Testing the largest local energy for a quadratic-plus-quartic potential in five dimensions

(a) A particle in five dimensions has H = −∇² + V with V = r⁴/2 − r²/4 (ħ²/2m = 1). E₀ is its lowest energy with angular momentum ℓ = 1. Writing ψ = rYf(r), with Y a spherical harmonic, makes f a radial function in 7 dimensions, with ∇²f = f″ + 6f′/r and weight r⁶. Let φ > 0 stand for f and have −φ′/φ = W, where W = 3r²/2 − r/2. Prove or refute the claim E₀ ≤ sup Hφ/φ.
(b) As in (a), with V = r⁴/2 − 2r² and W = 2r² − 3r/2.
(c) As in (a), with V = r⁴/2 − 4r² and W = 3r²/2 − 2r.

Bounds are rounded outwards (lower ones down, upper ones up). Gaps and percentages come from the rounded numbers as printed.

(a) The local energy is U = Hφ/φ = V + div W − W², where div W = W′ + 6W/r. Here
  div W = 12r − 7/2 and W² = 9r⁴/4 − 3r³/2 + r²/4
  U = −7r⁴/4 + 3r³/2 − r²/2 + 12r − 7/2
  59/6 − U = 7r⁴/4 − 3r³/2 + r²/2 − 12r + 40/3 = (r − 4/3)²(7r²/4 + 19r/6 + 7/18) + (49/9)(r − 32/21)² ≥ 0
so sup U ≤ 59/6 < 9.834. As φ = e^(r²/4 − r³/2) decays, its energy is an average of U, and the claim is true.

The other half of Barta's inequality, E₀ ≥ inf U, holds for any other W too, and needs no decay. With W = br² + a, U = (1/2 − b²)r⁴ − (2ab + 1/4)r² + 8br − a² + 6a/r, and inf U is largest near a = 0.726 and b = 0.692. For W = 11r²/16 + 3/4,
  div W = 11r/2 + 9/(2r) and W² = 121r⁴/256 + 33r²/32 + 9/16
  U = 7r⁴/256 − 41r²/32 + 11r/2 − 9/16 + 9/(2r)
  r(U − 119/15) = 7r⁵/256 − 41r³/32 + 11r²/2 − 2039r/240 + 9/2 = (r − 3/2)²[(r − 3)²(7r/256 + 55/256) + (1/32)(r − 55/64)² + 815/131072] + (1/16)(r − 9/8)² + 61r/61440 + 9/2048 ≥ 0
so E₀ ≥ 119/15 > 7.933.

Upper bound. The state f = e^(−ar²/2) has ⟨rⁿ⁺²⟩/⟨rⁿ⟩ = (n + 7)/(2a), and kinetic energy 7a/2. So ⟨H⟩ = 7a/2 + 63/(8a²) − 7/(8a), which has a minimum near a = 1.60, and a = 3/2 gives E₀ ≤ 21/4 + 7/2 − 7/12 = 49/6 < 8.167.

So 7.933 ≤ E₀ ≤ 8.167, a gap of 2.9% of the height above the bottom of the well (8.09). Numerically (uncertified) E₀ ≈ 8.0582. On the same scale the lower bound misses it by 1.5%, and the upper bounds 9.834 and 8.167 by 22% and 1.3%.

(b) Here
  div W = 16r − 21/2 and W² = 4r⁴ − 6r³ + 9r²/4
  U = −7r⁴/2 + 6r³ − 17r²/4 + 16r − 21/2
  53/8 − U = 7r⁴/2 − 6r³ + 17r²/4 − 16r + 137/8 = (7/2)(r² − 6r/7 − 4/5)² + (1664/229)(r − 229/160)² + 391r²/32060 ≥ 0
so sup U ≤ 53/8 < 6.63. As φ = e^(3r²/4 − 2r³/3) decays, its energy is an average of U, and the claim is true.

With W = ar, U = r⁴/2 − (a² + 2)r² + 7a, and inf U is largest near a = 1.09. For W = r,
  div W = 7 and W² = r²
  U = r⁴/2 − 3r² + 7
  U − 5/2 = r⁴/2 − 3r² + 9/2 = (1/2)(r² − 3)² ≥ 0
so E₀ ≥ 5/2 = 2.5.

Upper bound. Take f = χ = r e^(−3r²/4), so that f′/χ = 1/r − 3r/2. Averaging over the normalized χ², ⟨rⁿ⁺²⟩/⟨rⁿ⟩ = (n + 9)/3, so ⟨1/r²⟩ = 3/7, ⟨r²⟩ = 3 and ⟨r⁴⟩ = 11. Then
  kinetic = ⟨9r²/4 − 3 + 1/r²⟩ = 27/4 − 3 + 3/7 = 117/28
  potential = ⟨r⁴/2 − 2r²⟩ = 11/2 − 6 = −1/2
and E₀ ≤ 117/28 − 1/2 = 103/28 < 3.68.

So 2.50 ≤ E₀ ≤ 3.68, a gap of 21% of the height above the bottom of the well (5.61). Numerically (uncertified) E₀ ≈ 3.611. On the same scale the lower bound misses it by 20%, and the upper bounds 6.63 and 3.68 by 54% and 1.2%.

(c) Here
  div W = 12r − 14 and W² = 9r⁴/4 − 6r³ + 4r²
  U = −7r⁴/4 + 6r³ − 8r² + 12r − 14
  −42/25 − U = 7r⁴/4 − 6r³ + 8r² − 12r + 308/25 = (7/4)(r² − 12r/7 − 1/5)² + (249/70)(r − 154/83)² + 7/1660 ≥ 0
so sup U ≤ −42/25 = −1.68. As φ = e^(r² − r³/2) decays, its energy is an average of U, and the claim is true.

With W = br² + ar, U = (1/2 − b²)r⁴ − 2abr³ − (a² + 4)r² + 8br + 7a, and inf U is largest near a = −0.544 and b = 0.641. For W = 13r²/20 − 11r/20,
  div W = 26r/5 − 77/20 and W² = 169r⁴/400 − 143r³/200 + 121r²/400
  U = 31r⁴/400 + 143r³/200 − 1721r²/400 + 26r/5 − 77/20
  U + 77/20 = (31/400)r²(r − 2)² + (41/40)r(r − 9/4)² + 7r/640 ≥ 0
so E₀ ≥ −77/20 = −3.85.

Upper bound. Take f = χ = r³ e^(−3r²/4), so that f′/χ = 3/r − 3r/2. Averaging over the normalized χ², ⟨rⁿ⁺²⟩/⟨rⁿ⟩ = (n + 13)/3, so ⟨1/r²⟩ = 3/11, ⟨r²⟩ = 13/3 and ⟨r⁴⟩ = 65/3. Then
  kinetic = ⟨9r²/4 − 9 + 9/r²⟩ = 39/4 − 9 + 27/11 = 141/44
  potential = ⟨r⁴/2 − 4r²⟩ = 65/6 − 52/3 = −13/2
and E₀ ≤ 141/44 − 13/2 = −145/44 < −3.29.

So −3.85 ≤ E₀ ≤ −3.29, a gap of 12% of the height above the bottom of the well (4.60). Numerically (uncertified) E₀ ≈ −3.397. On the same scale the lower bound misses it by 9.8%, and the upper bounds −1.68 and −3.29 by 37% and 2.3%.